Bosons at fillings 1/2, 1 and 6 of the lowest Landau level, with V₀ = 1 and V₂ = 0.5

Spinless bosons on the infinite plane are confined to the lowest Landau level, with ν particles per flux quantum. A pair with relative angular momentum m costs Vₘ, with V₀ = 1 and V₂ = 0.5, and all others zero. We bound e, the least energy per particle, in this projected model.

Bounds are rounded outwards: lower ones down, and upper ones (the trial states' energies) up. Gaps and percentages come from the printed numbers.

The guiding centres Rⱼ have a structure factor s = ⟨|Σⱼ exp(ik·Rⱼ)|²⟩/N ≥ 0, averaged over angles and without the mean density's peak. Write x = k² and [f] = ∫s f exp(−x/2) dx. A particle has on average aₘ = 2ν − 2(−1)ᵐ + [Lₘ] ≥ 0 partners of relative angular momentum m, with Laguerre's Lₘ(x). The statistics make aₘ = 0 for odd m. With U = L₀ + 0.5L₂ = 3/2 − x + (1/4)x², e = ½ΣVₘaₘ = 1.5ν − 1.5 + [U]/2. Since s ≥ 0, any W ≤ U has [W] ≤ [U]. A certificate is a W whose moment the constraints bound from below. Interval arithmetic proves each inequality for all x > 0.

ν = 1/2.
W = −0.462L₁ + 0.207L₂ − 0.084L₃ + 0.012L₅ = −0.327 + 0.24x + 0.075x²/2 − 0.036x³/6 + 0.06x⁴/24 − 0.012x⁵/120 ≤ U

x | 0.5 | 1 | 2 | 3.1 | 4 | 7 | 10 | 14.3
U | 1.063 | 0.750 | 0.500 | 0.803 | 1.500 | 6.750 | 16.50 | 38.32
W | −0.198 | −0.053 | 0.292 | 0.801 | 1.387 | 5.454 | 14.82 | 37.97

So [W] = 1.482 + 0.654ν + 0.207a₂, and e ≥ −0.75 + 0.9045 = 0.1545.

ν = 1.
W = −0.44L₁ + 0.11L₂ − 0.12L₃ + 0.02L₅ = −0.43 + 0.48x − 0.05x²/2 − 0.08x³/6 + 0.1x⁴/24 − 0.02x⁵/120 ≤ U

x | 0.5 | 1 | 2 | 2.7 | 4 | 7 | 10 | 14.8
U | 1.063 | 0.750 | 0.500 | 0.623 | 1.500 | 6.750 | 16.50 | 41.46
W | −0.198 | 0.016 | 0.385 | 0.619 | 1.133 | 4.335 | 13.54 | 39.54

So [W] = 1.3 + 0.86ν + 0.11a₂, and e ≥ 1.08.

ν = 6.
W = −0.36L₁ = −0.36 + 0.36x ≤ U

x | 0.5 | 1 | 2 | 2.7 | 4 | 7 | 10 | 15
U | 1.063 | 0.750 | 0.500 | 0.623 | 1.500 | 6.750 | 16.50 | 42.75
W | −0.180 | 0 | 0.360 | 0.612 | 1.080 | 2.160 | 3.240 | 5.040

So [W] = 0.72 + 0.72ν, and e ≥ 7.5 + 2.52 = 10.02.

From above, a condensate with one vortex in each cell of area 2π has e = νΣU(G²) exp(−G²/2), over all reciprocal vectors. The triangular lattice's first shells, of six each, have G² = 4π/√3 times 1, 3 and 4, where U = 7.404, 98.17 and 183.0. The table sums all shells, unrounded, and its rectangular lattice is the best of 93 shapes tried. Laughlin's 1/p state has aₘ = 0 for m < p, so its energy is at most the largest that the constraints then allow.

State | ν = 1/2 | ν = 1 | ν = 6
triangular vortex lattice | 1.35 | 2.70 | 16.16
square vortex lattice | 1.30 | 2.60 | 15.57
rectangular vortex lattice, sides 1 : √5.25 | 1.05 | 2.10 | 12.60
Laughlin fluid | 1.37 (1/2) | – | –
domains of Laughlin's 1/2 and a vortex lattice | – | 2.42 (lattice at ν = 5/4) | –

Optimized lower bounds follow, first from the pair constraints up to a given m, and last with one group of them left out.

Constraints | ν = 1/2 | ν = 1 | ν = 6 | Time
m ≤ 2 | 0 | 0.82 | 10.06 | 0.02 s
m ≤ 3 | 0 | 0.82 | 10.06 | 0.02 s
m ≤ 5 | 0.15 | 1.10 | 11.22 | 0.02 s
m ≤ 7 | 0.17 | 1.10 | 11.22 | 0.03 s
m ≤ 11 | 0.17 | 1.13 | 11.33 | 0.04 s
m ≤ 15 | 0.17 | 1.14 | 11.33 | 0.07 s
m ≤ 19 | 0.17 | 1.14 | 11.34 | 0.07 s
m ≤ 19 without the statistics' zeros | 0 | 0 | 7.49 | –
m ≤ 19 without aₘ ≥ 0 | 0.06 | 1.08 | 11.29 | –

With gaps relative to the best trial energy:
At ν = 1/2, 0.17 ≤ e ≤ 1.05 (84%).
At ν = 1, 1.14 ≤ e ≤ 2.10 (46%).
At ν = 6, 11.34 ≤ e ≤ 12.60 (10%).

The first amplitudes at the relaxations' optima are uncertified, and 0 means under 0.0005.

m | 0 | 2 | 4 | 6
ν = 1/2: aₘ with pair constraints | 0.36 | 0 | 6.99 | 0
in the best trial state | 1.52 | 1.16 | 3.46 | 2.08
ν = 1: aₘ with pair constraints | 2.29 | 0 | 9.99 | 4.76
in the best trial state | 3.04 | 2.33 | 6.93 | 4.17
ν = 6: aₘ with pair constraints | 19.85 | 5.67 | 42.49 | 31.86
in the best trial state | 18.22 | 13.96 | 41.57 | 25.01